C–H stretches of cyclopropanone with 3 quanta

In cyclopropanone (SMILES O=C1CC1), take 2 C–H bonds that share their C atom, namely those of one CH₂ group, and no other motion. With Δrᵢ a bond's extension and Morse parameters a = 1.93 Å⁻¹, let xᵢ = aᵢΔrᵢ ∈ ℝ, pᵢ = −i∂/∂xᵢ and yᵢ = 1 − exp(−xᵢ). Masses, angles and B3LYP/def2-SVP force constants, rounded, give in cm⁻¹

H = 67.5(p₁² + p₂²) − 4.3p₁p₂ + 37000(y₁² + y₂²) + 170y₁y₂.

With eigenvalues E₀ ≤ E₁ ≤ … counted by multiplicity, enclose the cluster E₆ to E₉, in which the bonds share 3 quanta. All claims are about this model, not about experiment.

Bounds, including derived ones and the highest Ritz value, are rounded outwards (lower ones down, upper ones up), and the fraction paid for each cross term is rounded up. Percentages come from the printed numbers.

Uncoupled, the Morse levels are 3160.696(v + ½) − 67.5(v + ½)². In products of those states the cluster's diagonal energies are 11799.6 for |30⟩, |03⟩; 12070.2 for |21⟩, |12⟩. Moving one quantum gives elements such as ⟨30|H|21⟩ = −70.5 and ⟨21|H|12⟩ = −81.6; for harmonic bonds 1 and 2 with a single quantum it would be −2.15·23.41 + 85/23.41 = −46.7, where 23.41 is √(37000/67.5). The eigenvalues of this block are the usual local-mode estimate, and are not bounds.

To count levels, pay for each cross term out of its two squares (2|ab| ≤ a² + b²). That leaves 0.968 of the pᵢ² terms and 0.997 of the yᵢ² terms, so H is at least a sum of Morse oscillators with levels 3105.046(v + ½) − 65.34(v + ½)². It gives E₆ ≥ 11603.4, which is 169 too low. But it has just 10 states with at most 3 quanta, and the lowest of the others, |04⟩, proves E₁₀ ≥ 14185.7.

That is 2021 above the highest Ritz value in those 10 products, 12165.03, so Temple's inequality, with that Ritz vector's variance, gives E₉ ≥ 12158.11. For the other levels it would divide by spacings inside the cluster. Lehmann's method needs only the outer gap: if (H − λ)(H − 14185.7) is negative on a j-dimensional space, then E_(10−j) > λ. The table gives the distance between Lehmann's and Ritz's bounds before rounding (but with their floating-point margins), for three levels and for the widest in the cluster, which is also given relative to the cluster's spread of 390.

quanta in the basis | functions | E₀ | E₆ | E₉ | widest | widest/spread | time
≤ 3 | 10 | 0.0016 | 4.4 | 6.9 | 7.4 | 1.9% | 20 ms
≤ 5 | 21 | 1.6×10⁻⁵ | 0.86 | 0.45 | 1.2 | 0.31% | 20 ms
≤ 7 | 36 | 5.0×10⁻⁷ | 0.019 | 0.010 | 0.019 | 0.0049% | 30 ms
≤ 9 | 55 | 1.6×10⁻⁷ | 0.00058 | 0.00038 | 0.00061 | 0.00016% | 50 ms

The best enclosures are 3126.57572 ≤ E₀ ≤ 3126.57573 and the following. The last column is the Ritz state's weight on products with all quanta in one bond, uncertified.

level | enclosure | block's eigenvalue | which is | weight
E₆ | [11772.5481, 11772.5488] | 11774.16 | too high | 0.89
E₇ | [11785.5249, 11785.5256] | 11787.25 | too high | 0.97
E₈ | [12011.8869, 12011.8876] | 12013.92 | too high | 0.11
E₉ | [12162.4785, 12162.4790] | 12164.22 | too high | 0.03

The same calculation encloses the lower clusters. The lowest 2 levels of a cluster span [87.486, 87.487] with 1 quantum, [43.892, 43.893] with 2 and [12.976, 12.978] with 3. So for these C–H bonds the span provably shrinks from 1 to 3 quanta.

Gaps and ratios use the printed bounds unless stated. Intermediate decimals and uncertified values are each rounded from full precision.